Lower bounds from smaller clusters, for charges (+2, −1, −1, −1) of masses (∞, 10, 5, 1)

Four point charges move in continuous three-dimensional space, with H = Σ pᵢ²/2mᵢ + Σᵢ<ⱼ qᵢqⱼ/rᵢⱼ and ħ = 1. Particles 1 to 4 have charges +2, −1, −1, −1 and masses ∞, 10, 5, 1. E is the bottom of the spectrum. Labels such as 12 name groups of particles. Bound E by splitting H.

Bounds are rounded outwards (lower ones down, upper ones up). Gaps, and percentages of them, come from the printed numbers.

If H is split into pieces, E is at least the sum of their ground energies. An attraction −g/r with kinetic energy νk²/2, where the momentum k is conjugate to the separation, has the ground energy −g²/(2ν). An isolated pair has ν = 1/mᵢ + 1/mⱼ:
attracting pairs | g | ν | energy alone
12 | 2 | 0.1 | −20
13 | 2 | 0.2 | −10
14 | 2 | 1 | −2

Drop the repulsions (23, 24, 34) and divide each particle's kinetic energy equally among its attractions. Rounded down, the pairs get ν₁₂ = 0.1; ν₁₃ = 0.2; ν₁₄ = 1, so E ≥ −½[4/0.1 + 4/0.2 + 4/1] = −32.000. Letting each k mix in the other particles' momenta was found to gain under 2%.

A triple can also keep part of a repulsion. Each takes a positive part of the kinetic form, which fixes its three ν (rounded here, with their shares of the isolated values; the rest of each is spent in triples that lack that pair). Its energy is at least inf (hφ)/φ for its Hamiltonian h and any φ > 0 (Barta). Here log φ is a polynomial of 255 terms in compactified distances, and Bernstein expansions verify the infimum. With optimized shares:
123: potential −1.8/r₁₂ − 1.8/r₁₃ + 1/r₂₃, with ν₁₂ = 0.08968 (90%), ν₁₃ = 0.16961 (85%), ν₂₃ = 0.25638 (85%). Its pair 12 alone would have −18.06, and the triple is above −20.6260.
124: potential −0.2/r₁₂ − 1.06/r₁₄ + 1/r₂₄, with ν₁₂ = 0.01032 (10%), ν₁₄ = 0.32639 (33%), ν₂₄ = 0.32810 (30%). Its pair 12 alone would have −1.938, and the triple is above −1.9497.
134: potential −0.2/r₁₃ − 0.94/r₁₄ + 1/r₃₄, with ν₁₃ = 0.03028 (15%), ν₁₄ = 0.67155 (67%), ν₃₄ = 0.70033 (58%). Its pair 13 alone would have −0.6605, and the triple is above −0.7089.
So E ≥ −20.6260 − 1.9497 − 0.7089 ≥ −23.285.

From above, 200 correlated Gaussians give E ≤ −23.153, in ball arithmetic. Relative to that energy:
pieces | E ≥ | gap | seconds
pairs, equal shares | −32.000 | 38% | –
triples | −23.285 | 0.57% | 87
Thus −23.285 ≤ E ≤ −23.153, from the row for triples. Triples close 99% of the gap that pairs leave.

The rest is uncertified. The triples' own trial energies add up to −23.174, so up to about 84% of their gap comes from bounding them, and the rest from the splitting. With the repulsions dropped, the best triples would give about −32.0. In the Gaussian state the repulsion is 5.43 (23), 0.0198 (24) and 0.0198 (34), or 62% of the pairs' gap of 8.847. Each triple's mean in that state exceeds its bound. The last column is the loss, relative to |E|, of the best splitting without that triple and its copies.
triple | mean | excess, over all copies | loss without it
123 | −20.5757 | 0.0503 | 29%
124 | −1.9338 | 0.0159 | 2.5%
134 | −0.6440 | 0.0649 | 2.1%

The relaxations' optimal ⟨1/r⟩, beside the Gaussian state's:
pairs | coupling | triples' optimum | Gaussians
12 | −2 | 19 | 19.4
13 | −2 | 6.5 | 6.51
14 | −2 | not resolved | 0.0198
23 | +1 | 5.4 | 5.43
24 | +1 | not resolved | 0.0198
34 | +1 | not resolved | 0.0198